Bounds on the spin states of a dimer of face-sharing t₂g ions with four electrons

The cluster has six orbitals and four electrons, with model parameters in eV:
- ion A: orbitals a, e and e′ at ε = 0, with e and e′ raised by 0.5; U = 4, J = 0.8
- ion B: orbitals a, e and e′ at ε = −1, with e and e′ raised by 0.5; U = 4, J = 0.8
Each atom has Σ εᵢnᵢ + U Σ nᵢ↑nᵢ↓, plus Kanamori's (U − 5J/2)nᵢnⱼ − 2J Sᵢ·Sⱼ + J(c†ᵢ↑c†ᵢ↓cⱼ↓cⱼ↑ + h.c.) for each pair of its orbitals. The hopping −t Σσ (c†ᵢσ cⱼσ + h.c.) has t = 0.2 for A(a)–B(a); t = −0.05 for A(e)–B(e) and A(e′)–B(e′).

E(S) is this finite model's lowest energy with total spin S, measured from 2.2 eV, the rounded minimum without hopping. Which spin is lowest, and how much of the Hilbert space does a proof need?

Bounds are rounded outwards (lower ones down, upper ones up, after a tiny safety margin that can shift even round values). Differences and percentages come from the printed numbers.

Write n(s) for an atom with n electrons and spin s. The atomic multiplets used below are
- A: 1(1/2) at 0 and 0.5; 2(1) at 2.1 and 2.6; 2(0) at 3.454 and 3.7; 3(3/2) at 5.8; 3(1/2) at 8.057, 8.2 and 9.943
- B: 1(1/2) at −1 and −0.5; 2(1) at 0.1 and 0.6; 2(0) at 1.454 and 1.7; 3(3/2) at 2.8; 3(1/2) at 5.057, 5.2 and 6.943

Sort the states of spin S into classes by the multiplet on each atom. If a state's parts have lengths xₖ, then ⟨H⟩ ≥ Σ fₖxₖ² − 2Σ τₖₗxₖxₗ, where fₖ is class k's atomic energy and τₖₗ, for l < k, is the norm of the hopping between two classes. So this comparison matrix's lowest eigenvalue bounds E(S) from below. H also conserves the parity of the electron count in each of {A(a), B(a)}, {A(e), B(e)} and {A(e′), B(e′)}, so each parity sector can have its own matrix, and E(S) is at least the least of their bounds. Numerically a lowest state lies in (even, odd, odd) for S = 0, 1 and 2. There the matrix has 15 classes for S = 0, 19 classes for S = 1 and three classes for S = 2, of which the table lists the main ones.

class | A B | f | τ to earlier rows, S = 0 | τ to earlier rows, S = 1 | τ to earlier rows, S = 2 | x² at the bound, S = 0 | true weight
1 | 2(1) 2(1) | 0 | – | – | – | 0.993 | 0.993
2 | 1(1/2) 3(3/2) | 0.6 | no such state | 0.0408 to 1 | 0.0707 to 1 | – | –
3 | 2(0) 2(1) | 1.6 | no such state | 0.0577 to 2 | no such state | – | –
4 | 2(1) 2(0) | 1.6 | no such state | – | no such state | – | –
5 | 2(0) 2(1) | 1.854 | no such state | 0.208 to 2 | no such state | – | –
6 | 2(1) 2(0) | 1.854 | no such state | – | no such state | – | –
7 | 3(3/2) 1(1/2) | 2.6 | no such state | 0.0408 to 1, 0.0577 to 4, 0.208 to 6 | 0.0707 to 1 | – | –
8 | 1(1/2) 3(1/2) | 3 | 0.0612 to 1 | 0.0500 to 1, 0.0354 to 3, 0.0612 to 4, 0.147 to 5 | no such state | 0.0004 | 0.0004
9 | 2(0) 2(0) | 3.2 | 0.0612 to 8 | no such state | no such state | 0.00003 | 0.00003
10 | 1(1/2) 3(1/2) | 3.357 | 0.214 to 1, 0.124 to 9 | 0.175 to 1, 0.124 to 3, 0.124 to 4, 0.0105 to 5, 0.0662 to 6 | no such state | 0.004 | 0.004
11 | 3(1/2) 1(1/2) | 5 | 0.0612 to 1, 0.0612 to 9 | 0.0500 to 1, 0.0612 to 3, 0.0354 to 4, 0.147 to 6 | no such state | 0.0002 | 0.0002
12 | 1(1/2) 3(1/2) | 5.243 | 0.119 to 1, 0.0686 to 9 | 0.0970 to 1, 0.0686 to 3, 0.0686 to 4, 0.0190 to 5, 0.0119 to 6 | no such state | 0.0005 | 0.0005
13 | 3(1/2) 1(1/2) | 5.357 | 0.214 to 1, 0.124 to 9 | 0.175 to 1, 0.124 to 3, 0.124 to 4, 0.0662 to 5, 0.0105 to 6 | no such state | 0.002 | 0.002
14 | 3(1/2) 1(1/2) | 7.243 | 0.119 to 1, 0.0686 to 9 | 0.0970 to 1, 0.0686 to 3, 0.0686 to 4, 0.0119 to 5, 0.0190 to 6 | no such state | 0.0003 | 0.0003
the rest | … | … | … | … | … | 0.00002 | 0.00001

With their entries unrounded, the whole matrices' lowest eigenvalues are at least −0.02885, −0.02316 and −0.01012. Next, keep all states below a cut in f. Alone they give an upper bound. Keeping their coupling to the rest, whose own block is replaced by floors from its comparison matrix, gives a lower bound. For S = 0 the cuts keep 8, 16, 79 and 93 of 105 states. The last row is a verified diagonalization, and the others took 0.5 s in all.

method | E(0) | E(1) | E(2)
classes by charge alone | ≥ −0.0576 | ≥ −0.1752 | ≥ −0.0786
classes by multiplet | ≥ −0.0304 | ≥ −0.0242 | ≥ −0.0102
classes by multiplet and parity | ≥ −0.0304 | ≥ −0.0232 | ≥ −0.0102
cut at 1 eV | [−0.0302, 0.0001] | [−0.0231, −0.0027] | [−0.0102, −0.0082]
cut at 3 eV | [−0.0302, 0.0001] | [−0.0222, −0.0035] | [−0.0102, −0.0101]
cut at 6 eV | [−0.0289, −0.0268] | [−0.0222, −0.0207] | [−0.0102, −0.0101]
cut at 10 eV | [−0.0289, −0.0288] | [−0.0222, −0.0221] | [−0.0102, −0.0101]
all states | [−0.02882, −0.02881] | [−0.02216, −0.02215] | [−0.01012, −0.01011]

For S = 0 the multiplet bound in the sector shown misses by at most 0.00004 eV. The ground state is a singlet, and the triplet is 6.65 to 6.67 meV higher. Given its upper bound, the rows down to classes by multiplet already exclude the other spins shown. Successive intervals from S = 0 are in the ratio 1 : 1.81, where a Heisenberg coupling gives 1 : 2 and pure double exchange gives equal ones.

With every hopping scaled, the bound by multiplet and parity and a numerical eigenvector give these brackets.

factor | E(0) | E(1) | E(2) | width/|E(0)|
0.25 | [−0.00190, −0.00180] | [−0.00142, −0.00136] | [−0.00065, −0.00064] | –
0.5 | [−0.00757, −0.00721] | [−0.00570, −0.00546] | [−0.00256, −0.00255] | 5.0%
1.5 | [−0.0684, −0.0646] | [−0.0535, −0.0508] | [−0.02237, −0.02236] | 5.9%
2 | [−0.1217, −0.1144] | [−0.0984, −0.0930] | [−0.03889, −0.03888] | 6.4%